The ground-state spin of spins 3/2 and 2 on a vertex-sharing pair of tetrahedra

Sites 1, 2, 3, 5, 6, 7 have spin s = 3/2; site 4 has spin s = 2. H = Σ J Sᵢ·Sⱼ over 12 bonds:
J = 1 on 1–2, 1–3, 1–4, 2–3, 2–4, 3–4, 4–5, 4–6, 4–7, 5–6, 5–7, 6–7
Without diagonalizing, which total spin from 0 to 11 has the least energy E(S)? M is the total Sᶻ.

Bounds are rounded outwards (lower ones down, upper ones up). Differences and the percentage come from the printed bounds.

Lieb–Mattis fails on the loop 1–2–3–1, with its 3 antiferromagnetic bonds. A best collinear state turns 2, 4, 5 down and frustrates 1–3, 2–4, 4–5, 6–7, for an energy −31.5 + 2×10.5 = −10.5 and |M| = 1.

S(A) sums the spins on the sites A, and a ⊗ b → c gives the sizes of two spins and of their sum. In a coupled state Sᵢ acts as gᵢS(A) (projection theorem), with g = 1 at first. Joining A to B adds the energy K times the product S(A)·S(B), where K = Σ J gᵢgⱼ over the bonds between them:
  Align S(2,7) to 3: g = 1/2.
  S₁ with S₃, 3/2 ⊗ 3/2 → 0: product (0 − 3.75 − 3.75)/2 = −3.75, K = 1, energy −3.75.
  S₅ with S₆, 3/2 ⊗ 3/2 → 0: product (0 − 3.75 − 3.75)/2 = −3.75, K = 1, energy −3.75.
  S(2,7) with S₄, 3 ⊗ 2 → 1: product (2 − 12 − 6)/2 = −8, K = 2×1×(1/2) = 1, energy −8.
So min E ≤ −2×3.75 − 8 = −15.5, with S = 1 carried by S(2,4,7). DMRG finds nothing lower, which leaves E(1) ≤ −15.5. Any sector with a lower bound above that is out.

Split H − 1.5M into solvable pieces, whose minima add up to a lower bound. M′ is a piece's own M:
  0.5 S(1,2,3,4)² − 1.5M′ is least at spin 1/2: 0.5×0.75 − 1.5×(1/2) = −0.375; likewise S(4,5,6,7)²
The pieces' fields total 1.5 on 1, 2, 3, 5, 6, 7; 2×1.5 = 3 on 4. The field in excess on single spins costs at most 1.5×2 = 3. Subtract the squares' s(s+1) terms, 17.25. The sum is −2×0.375 − 3 − 17.25 = −21, so at M = S, E(S) ≥ −21 + 1.5S. That reaches −15.5 at S ≈ 3.67, and excludes S ≥ 4.

A moment bound minimizes ⟨H⟩ requiring only ⟨O†O⟩ ≥ 0 for spin polynomials O of a given degree (at degree 3, scalars and vectors on connected sites), and that S² acts as S(S+1) in the moments used. Optimality adds two facts about a sector's lowest state: ⟨[H, Sᵢ·Sⱼ×Sₖ]⟩ = 0, and ⟨[O, [H, O]]⟩ ≥ 0 for O = Σ c Sᵢ·Sⱼ. Certified bounds on E(S) (costs are for S = 1), with a dash where one wasn't run:
S | multiplets | degree 1 (3 moments, <0.1 s) ≥ | degree 2 (19, <0.1 s) ≥ | + optimality (19, 0.1 s) ≥ | + degree 3 (62, 0.2 s) ≥ | trial ≤
0 | 120 | −15.751 | −15.251 | −15.251 | −15.251 | −14.999
1 | 330 | −16.983 | −15.523 | −15.523 | −15.501 | −15.500
2 | 460 | −17.251 | −15.280 | −15.280 | −15.251 | −14.999
3 | 490 | −16.993 | −14.534 | – | – | –
The spins not listed are already excluded.

Degree 1 removes none; degree 2 removes S = 0, 2 and 3. E(1) is enclosed to 0.001 (0.0065% of 15.5). So the ground state has S = 1, as the collinear state suggests. The lowest level of another spin lies between −15.251 + 15.5 = 0.249 and −14.999 + 15.501 = 0.502 higher.

Uncertified mean ⟨Sᶻᵢ⟩ at M = S = 1 in the last relaxation (trial state in brackets): 0.33 (0.33) on {1,2,3,5,6,7}, −1.00 (−1.00) on {4}. Over all sites they add up to M, apart from rounding.